A one-dimensional cluster ABC with contact forces

The real line holds one particle A of mass 9, one particle B of mass 3 and one particle C of mass 1. H = Σpᵢ²/2mᵢ + Σgᵢⱼδ(xᵢ − xⱼ) over three pairs (ħ = 1), where g(AB) = −2, g(AC) = −4 and g(BC) = −1. Is ABC stable, and where is the bottom E of its spectrum?

Decimal bounds, including those on the margin of stability, are rounded outwards (lower ones down, upper ones up). Percentages come from the printed bounds.

A pair of reduced mass μ has the cusp exp(−κ|x|), with κ = −μg: κ(AB) = 2 × 9/4 = 9/2, κ(AC) = 4 × 9/10 = 18/5 and κ(BC) = 1 × 3/4 = 3/4. So AB is bound at −½ × 9/2 × 2 = −9/2, AC is bound at −½ × 18/5 × 4 = −36/5 and BC is bound at −½ × 3/4 × 1 = −3/8.

Hall–Post: the internal kinetic energy is the sum of the pairs' relative ones with weights (mᵢ + mⱼ)/13, and each weight divides that pair's energy. That gives E ≥ −(9/2)/(12/13) − (36/5)/(10/13) − (3/8)/(4/13) = −12363/800 ≥ −15.4538.

Barta: E is at least the least Hψ/ψ of any positive ψ. The product ψ of the three cusps cancels every δ, and decays in each gap at the rate a = Σκ of the pairs spanning it. With vᵢ = −∂ᵢ ln ψ/mᵢ, the three orderings up to reflection have
ordering | a | v | Hψ/ψ = −Σ½mv² | probability
ABC | 81/10, 87/20 | −9/10, 5/4, 87/20 | −729/200 − 75/32 − 7569/800 = −309/20 | 35/118
ACB | 81/10, 21/4 | −9/10, 57/20, 7/4 | −729/200 − 3249/800 − 147/32 = −123/10 | 29/118
BAC | 21/4, 87/20 | −7/4, 1/10, 87/20 | −147/32 − 9/200 − 7569/800 = −141/10 | 27/59
The least value, in ABC, proves E ≥ −309/20 = −15.4500. The probabilities go as 1/Πa, and averaging gives E ≤ −33177/2360 ≤ −14.0580.

The v need not be a gradient. Squaring ∂ᵢ + mᵢvᵢ proves E ≥ −max Σ½mv² whenever the separation speeds of two neighbours, before and after their exchange, add up to at least −2g: 4 for AB, 8 for AC and 2 for BC. The optimum rounds to this, with v reversed and negated in mirror images.
ordering | v | Σ½mv²
ABC | −0.86, 1.22, 4.14 | 14.1306
ACB | −0.97, 2.87, 1.95 | 14.05625
BAC | −1.8, 0.12, 4.28 | 14.084
In BAC, for instance, BA has 1.92 + 2.08 = 4 with ABC and AC has 4.16 + 3.84 = 8 with BCA. Hence E ≥ −14.1306.

For an upper bound, let the rate in a gap depend freely on the two groups that it separates: a = 8.2 for A–BC, 5.4 for B–AC and 4.3 for C–AB.
ordering | probability | v | Σ½mv² | contacts Σga
ABC | 0.3017 | −41/45, 1.3, 4.3 | 15.52 | −16.4 − 4.3 = −20.7
ACB | 0.2402 | −41/45, 2.8, 1.8 | 12.52 | −32.8 − 5.4 = −38.2
BAC | 0.4581 | −1.8, 11/90, 4.3 | 14.17 | −10.8 − 17.2 = −28
The unrounded entries give E ≤ −14.0685, and sums of 3, 8 and 24 such functions give −14.0724, −14.0759 and −14.0768 (0.26 s).

Against E ≤ −14.0768, relative gaps are 9.8% for Hall–Post, 9.8% for Barta and 0.11% for the unrounded v, whose bound is −14.0926 (9 ms). Uncertified, the optimum's multipliers (and the trial state) give probability 0.458 (0.457) to BAC, 0.318 (0.309) to ABC and 0.224 (0.234) to ACB, while ⟨δ⟩ is 4.94 (4.96) for AB, 3.92 (3.91) for AC and 2.63 (2.60) for BC.

Thresholds are −36/5 for B + AC, −9/2 for C + AB and −3/8 for A + BC. So ABC is stable, by at least 6.8768 and at most 6.8926, against B + AC.